The critical coupling of a well with an algebraic tail in three dimensions

(a) A particle in three dimensions has H = p² − λv, with ħ = 1, v = y²(1 + y) and y = 1/(1 + r²). Enclose the coupling λ₁ above which it has a negative level with angular momentum ℓ = 1.
(b) As in (a), with v = y²(1 + 3y).

Bounds are rounded outwards (lower ones down, upper ones up). Gaps and percentages come from the rounded numbers as printed.

(a) Writing ψ = rYf(r), with Y a spherical harmonic, makes f a radial function in 5 dimensions, with ∇²f = f″ + 4f′/r and weight r⁴. Below, f, g, h and both sides of the rule for −∇² carry an unwritten factor y^(3/2), which gives the zero-energy decay. Let G invert f ↦ −∇²f; here −∇² takes yⁿ to (4n + 6)[(n + 5/2)yⁿ⁺² − nyⁿ⁺¹]. Then 1/λ₁ is the top eigenvalue of the positive Birman–Schwinger operator K = Gv. The trace of K is ∫rv dr/3 = 1/4, so λ₁ ≥ 4.

For f > 0 and g = Kf, −∇²g = vf, so Barta's inequality and the Rayleigh quotient of g give inf f/g ≤ λ₁ ≤ ∫vfg/∫vg². Integrals use ∫yⁿ⁺¹/∫yⁿ = (2n + 1)/(2(n + 3)) with that factor squared and the weight, in units of ∫y².

With f = 1, vf = y² + y³ and g = (1/35)h, where h = 3 + y.
  (3 + y)(f/g − 35/4) = 35/4 − 35y/4 = (35/4)(1 − y) ≥ 0
  ∫vfh = 3 + 2 + 7/24 = 127/24
  ∫vh² = 9 + 15/2 + 49/24 + 3/16 = 899/48
So λ₁ ≥ 35/4 = 8.75 and λ₁ ≤ 35·(127/24)/(899/48) = 8890/899 < 9.889.

With f = 3 + y, vf = 3y² + 4y³ + y⁴ and g = (1/945)h, where h = 269 + 120y + 15y².
  (269 + 120y + 15y²)(f/g − 28/3) = 973/3 − 175y − 140y² = (1 − y)(315 + 140y) + 28/3 ≥ 0
  ∫vfh = 807 + 718 + 2779/12 + 135/4 + 495/256 = 1376461/768
  ∫vh² = 72361 + 136921/2 + 101535/4 + 39105/8 + 126225/256 + 10725/512 = 87862983/512
So λ₁ ≥ 28/3 > 9.333 and λ₁ ≤ 945·(1376461/768)/(87862983/512) < 9.870.

So 9.333 ≤ λ₁ ≤ 9.870, a gap of 5.4% of λ₁ itself. Numerically (uncertified) λ₁ ≈ 9.8655. On the same scale the lower bounds 4.000, 8.750 and 9.333 miss it by 59%, 11% and 5.4%, and the upper bounds 9.889 and 9.870 by 0.24% and 0.046%.

(b) The trace of K is ∫rv dr/3 = 5/12, so λ₁ ≥ 12/5 = 2.4.

With f = 1, vf = y² + 3y³ and g = (1/105)h, where h = 13 + 9y.
  (13 + 9y)(f/g − 19/4) = 173/4 − 171y/4 ≥ 0
  ∫vfh = 13 + 24 + 63/8 = 359/8
  ∫vh² = 169 + 741/2 + 1827/8 + 729/16 = 13015/16
So λ₁ ≥ 19/4 = 4.75 and λ₁ ≤ 105·(359/8)/(13015/16) = 15078/2603 < 5.793.

So 4.750 ≤ λ₁ ≤ 5.793, a gap of 18% of λ₁ itself. Numerically (uncertified) λ₁ ≈ 5.7552. On the same scale the lower bounds 2.400 and 4.750 miss it by 58% and 17%, and the upper by 0.66%.